Both bounds from the moments of r₁₂: a two-electron ion of nuclear charge 6 in four dimensions

In the 4D continuum, two particles around a fixed centre have, in scaled units of 36 hartrees,
H = p₁²/2 + p₂²/2 − 1/r₁ − 1/r₂ + V, with V = 1/(6r₁₂).
Bound the lowest energy E.

Final and intermediate bounds are rounded outwards (lower ones down, upper ones up), with their terms rounded in the safe direction and Δ down. Gaps come from the printed bounds.

1. The bare state. Without V the ground state is φ = exp(−2r₁/3 − 2r₂/3), at −4/9, and the next level is 32/225 higher. That alone gives E ≥ −0.44445. Convolving the two clouds gives u = r₁₂ the moments ⟨uᵏ⟩ = (3/2)ᵏΓ(2 + k/2)Γ(5 + k/2)/(24Γ(2)), so
⟨1/u⟩ = 35π/384 ≈ 0.286343, ⟨u⟩ = 2835π/2048 ≈ 4.34884, ⟨u²⟩ = 45/2, ⟨u³⟩ = 1403325π/32768 ≈ 134.542, ⟨u⁴⟩ = 3645/4, ⟨u⁵⟩ ≈ 6886.87.

2. Lower bounds. For any f(u), write ⟨f⟩φ as fφ plus a part orthogonal to φ. A state's overlap with the first is limited by its ⟨V⟩, and with the second by its excitation energy, through Cauchy–Schwarz. So E ≥ −4/9 + Δ whenever 0 < Δ < 32/225 and ⟨f⟩²/Δ ≥ ⟨f²/V⟩ + Var f/(32/225 − Δ).
f = 1 is Bazley's choice: ⟨1/V⟩ ≤ 26.094 allows Δ = 0.03832, so E ≥ −0.40613.
f = 1 − 0.08u: f² = 1 − 0.16u + 0.0064u², ⟨f⟩ ≥ 0.65209, ⟨f²/V⟩ ≤ 9.6595 and Var f ≤ 0.02297. As 0.65209²/0.04299 ≥ 9.6595 + 0.02297/(32/225 − 0.04299), E ≥ −0.40146.
f = 1 − 0.16u + 0.008u²: f² = 1 − 0.32u + 0.0416u² − 0.00256u³ + 0.000064u⁴, ⟨f⟩ ≥ 0.48418, ⟨f²/V⟩ ≤ 5.1225 and Var f ≤ 0.02383. As 0.48418²/0.04370 ≥ 5.1225 + 0.02383/(32/225 − 0.04370), E ≥ −0.40075.

3. Upper bounds. The trial state g(u)φ lies ⟨g′² + Vg²⟩/⟨g²⟩ above −4/9.
g = 1: E ≤ −4/9 + 0.047724 ≤ −0.39672.
g = 1 + 0.05u: g² = 1 + 0.1u + 0.0025u² and g′² = 0.0025, so E ≤ −4/9 + (0.0025 + 0.066203)/1.4911 ≤ −0.39836.
A quadratic term would gain less than 0.00008 (uncertified).

4. A local energy, for comparison. With ρ² = r₁² + r₂², ψ = φ·e^(0.0336ρ) has Hψ/ψ = −4/9 − 0.0336²/2 + 0.0224(r₁ + r₂)/ρ − 0.1176/ρ + V. Since ρ ≤ r₁ + r₂ and r₁₂ ≤ √2·ρ, E ≥ −4/9 − 0.0336²/2 + 0.0224 ≥ −0.42261.

Result: −0.40075 ≤ E ≤ −0.39836. Relative to the trial energy's rise above step 1, 0.04609, the gaps are 16.9% (constant f), 6.7% (linear f), 5.2% (quadratic f) and 52.6% (local energy).

Second case. Two particles around a fixed centre have, in scaled units of 100 hartrees,
H = p₁²/2 + p₂²/2 − 1/r₁ − 1/r₂ + V, with V = 1/(10r₁₂).

1. The bare state. As in the last case.

2. Lower bounds. Now E ≥ −4/9 + Δ whenever 0 < Δ < 32/225 and ⟨f⟩²/Δ ≥ ⟨f²/V⟩ + Var f/(32/225 − Δ).
f = 1 is Bazley's choice: ⟨1/V⟩ ≤ 43.489 allows Δ = 0.02299, so E ≥ −0.42146.
f = 1 − 0.09u: f² = 1 − 0.18u + 0.0081u², ⟨f⟩ ≥ 0.60860, ⟨f²/V⟩ ≤ 13.887 and Var f ≤ 0.02906. As 0.60860²/0.02619 ≥ 13.887 + 0.02906/(32/225 − 0.02619), E ≥ −0.41826.
f = 1 − 0.18u + 0.01u²: f² = 1 − 0.36u + 0.0524u² − 0.0036u³ + 0.0001u⁴, ⟨f⟩ ≥ 0.44220, ⟨f²/V⟩ ≤ 7.0703 and Var f ≤ 0.02465. As 0.44220²/0.02684 ≥ 7.0703 + 0.02465/(32/225 − 0.02684), E ≥ −0.41761.

3. Upper bounds. The trial state g(u)φ lies ⟨g′² + Vg²⟩/⟨g²⟩ above −4/9.
g = 1: E ≤ −4/9 + 0.028635 ≤ −0.41580.
g = 1 + 0.03u: g² = 1 + 0.06u + 0.0009u² and g′² = 0.0009, so E ≤ −4/9 + (0.0009 + 0.035026)/1.2811 ≤ −0.41640.
A quadratic term would gain less than 0.00005 (uncertified).

4. A local energy, for comparison. With ρ² = r₁² + r₂², ψ = φ·e^(0.0202ρ) has Hψ/ψ = −4/9 − 0.0202²/2 + (101/7500)(r₁ + r₂)/ρ − 0.0707/ρ + V. Since ρ ≤ r₁ + r₂ and r₁₂ ≤ √2·ρ, E ≥ −4/9 − 0.0202²/2 + 101/7500 ≥ −0.43119.

Result: −0.41761 ≤ E ≤ −0.41640. Relative to the trial energy's rise above step 1, 0.02805, the gaps are 18.0% (constant f), 6.6% (linear f), 4.3% (quadratic f) and 52.7% (local energy).

Third case. Two particles around a fixed centre have, in scaled units of 400 hartrees,
H = p₁²/2 + p₂²/2 − 1/r₁ − 1/r₂ + V, with V = 1/(20r₁₂).

1. The bare state. Without V the ground state is φ = exp(−2r₁/3 − 2r₂/3), at −4/9, and the next level is 32/225 higher. That alone gives E ≥ −0.444445. Convolving the two clouds gives u = r₁₂ the moments ⟨uᵏ⟩ = (3/2)ᵏΓ(2 + k/2)Γ(5 + k/2)/(24Γ(2)), so
⟨1/u⟩ = 35π/384 ≈ 0.2863431, ⟨u⟩ = 2835π/2048 ≈ 4.348836, ⟨u²⟩ = 45/2, ⟨u³⟩ = 1403325π/32768 ≈ 134.5421, ⟨u⁴⟩ = 3645/4, ⟨u⁵⟩ ≈ 6886.874.

2. Lower bounds. Now E ≥ −4/9 + Δ whenever 0 < Δ < 32/225 and ⟨f⟩²/Δ ≥ ⟨f²/V⟩ + Var f/(32/225 − Δ).
f = 1 is Bazley's choice: ⟨1/V⟩ ≤ 86.977 allows Δ = 0.011497, so E ≥ −0.432948.
f = 1 − 0.09u: f² = 1 − 0.18u + 0.0081u², ⟨f⟩ ≥ 0.60860, ⟨f²/V⟩ ≤ 27.773 and Var f ≤ 0.02906. As 0.60860²/0.013229 ≥ 27.773 + 0.02906/(32/225 − 0.013229), E ≥ −0.431216.
f = 1 − 0.19u + 0.011u²: f² = 1 − 0.38u + 0.0581u² − 0.00418u³ + 0.000121u⁴, ⟨f⟩ ≥ 0.42122, ⟨f²/V⟩ ≤ 12.801 and Var f ≤ 0.02515. As 0.42122²/0.013651 ≥ 12.801 + 0.02515/(32/225 − 0.013651), E ≥ −0.430794.

3. Upper bounds. The trial state g(u)φ lies ⟨g′² + Vg²⟩/⟨g²⟩ above −4/9.
g = 1: E ≤ −4/9 + 0.014318 ≤ −0.430126.
g = 1 + 0.01u: g² = 1 + 0.02u + 0.0001u² and g′² = 0.0001, so E ≤ −4/9 + (0.0001 + 0.015339)/1.0892 ≤ −0.430269.
A quadratic term would gain less than 0.00003 (uncertified).

4. A local energy, for comparison. With ρ² = r₁² + r₂², ψ = φ·e^(0.0101ρ) has Hψ/ψ = −4/9 − 0.0101²/2 + (101/15000)(r₁ + r₂)/ρ − 0.03535/ρ + V. Since ρ ≤ r₁ + r₂ and r₁₂ ≤ √2·ρ, E ≥ −4/9 − 0.0101²/2 + 101/15000 ≥ −0.437763.

Result: −0.430794 ≤ E ≤ −0.430269. Relative to the trial energy's rise above step 1, 0.014176, the gaps are 18.9% (constant f), 6.7% (linear f), 3.7% (quadratic f) and 52.9% (local energy).